Magnetization steps of spins 1/2 on a ring of 15 with third-neighbour bonds

All 15 sites have spin s = 1/2. H = Σ J Sᵢ·Sⱼ over 30 bonds:
J = 3 on 1–2, 1–15, 2–3, 3–4, 4–5, 5–6, 6–7, 7–8, 8–9, 9–10, 10–11, 11–12, 12–13, 13–14, 14–15
J = 1 on 1–4, 1–13, 2–5, 2–14, 3–6, 3–15, 4–7, 5–8, 6–9, 7–10, 8–11, 9–12, 10–13, 11–14, 12–15
Bound the lowest energy E(S) of each total spin. With M the total Sᶻ, which M are provably the ground state's in H − hM?

Bounds on E(S) are rounded outwards (lower ones down, upper ones up), and the largest ε is rounded up. Gaps, steps and percentages come from the printed numbers.

The polarized state has E(15/2) = 15×0.75 + 15×0.25 = 15. A magnon Σ uᵢS⁻ᵢ lowers this by ε if εuᵢ = Σⱼ J sⱼ(uᵢ − uⱼ). Here Σⱼ J sⱼ is 4 on every site, which leads to ε(ε − 9/2)²(ε² − 10ε + 95/4)²(ε⁴ − (31/2)ε³ + (311/4)ε² − (1181/8)ε + 1321/16)² = 0. The largest ε is the top root of ε⁴ − (31/2)ε³ + (311/4)ε² − (1181/8)ε + 1321/16, just under 7.7435 (2-fold). Magnons are bosons whose hard cores and SᶻSᶻ repulsion (J > 0) only raise the energy, so E(15/2 − k) ≥ 15 − 7.7435k, and ε is the saturation field.

For S = 3/2, split H − 4M into solvable pieces and their symmetry images, whose minima add up to a lower bound. S(A) sums the spins on the sites A, and a ⊗ b → c gives the sizes of two spins and of their sum. M′ is a piece's own M:
  S(1,3)·S(2,4) − M′ is least at 1 ⊗ 1 → 0: −2 − 1×0 = −2 [15 images]
Bonds in several pieces get their full J: 3×1 = 3 on 1–2 (and bonds equivalent by symmetry). The pieces' fields total 4×1 = 4 on every site. The sum is −15×2 = −30, so at M = S, E(S) ≥ −30 + 4S.

A moment bound minimizes ⟨H⟩ requiring only ⟨O†O⟩ ≥ 0 for spin polynomials O of a given degree (at degree 3, scalars and vectors on connected sites), and that S² acts as S(S+1) in the moments used. From degree 2 it also uses two facts about a sector's lowest state: ⟨[H, Sᵢ·Sⱼ×Sₖ]⟩ = 0, and ⟨[O, [H, O]]⟩ ≥ 0 for O = Σ c Sᵢ·Sⱼ. At S = 3/2 the sizes are 7 (<0.1 s), 175 (0.2 s) and 1171 (2 s) moments. Certified bounds on E(S), with the pieces retuned for each S:
S | multiplets | magnons ≥ | pieces ≥ | degree 1 ≥ | degree 2 ≥ | degree 3 ≥ | trial ≤
13/2 | 14 | 7.256 | 7.000 | −16.948 | 7.256 | 7.256 | 7.257
11/2 | 90 | −0.487 | −1.000 | −23.659 | −0.546 | −0.254 | −0.008
9/2 | 350 | −8.231 | −9.000 | −29.338 | −7.310 | −6.883 | −6.423
7/2 | 910 | −15.974 | −15.500 | −33.984 | −13.040 | −12.467 | −11.861
5/2 | 1638 | −23.718 | −20.000 | −37.597 | −17.544 | −17.001 | −16.324
3/2 | 2002 | −31.461 | −24.000 | −40.179 | −20.781 | −20.399 | −19.780
1/2 | 1430 | −39.205 | −26.250 | −41.727 | −22.482 | −22.168 | −22.034

Relative to the spectrum's width, about 15 + 22.034 = 37.034, the worst gaps to the trial energies are 46% for magnons (at S = 1/2), 11% for pieces (at S = 3/2), 65% for degree 1 (at S = 13/2), 3.3% for degree 2 (at S = 5/2) and 1.8% for degree 3 (at S = 5/2).

M = S is lowest wherever its trial energy − hS is below the lower bound − hS′ of every other spin S′. That proves these steps below saturation:
  M = 1/2 between h = 0 and −20.399 + 22.034 = 1.635
  M = 3/2 between h = −19.78 + 22.168 = 2.388 and −17.001 + 19.78 = 2.779
  M = 9/2 between h = −6.423 + 12.467 = 6.044 and −0.254 + 6.423 = 6.169
  M = 11/2 between h = −0.008 + 6.883 = 6.875 and 7.256 + 0.008 = 7.264
  M = 13/2 between h = 7.257 + 0.254 = 7.511 and 15 − 7.257 = 7.743
The widest of these, at 1/15 of the full M, spans 21% of the saturation field. The table leaves M = 5/2 and 7/2 undecided.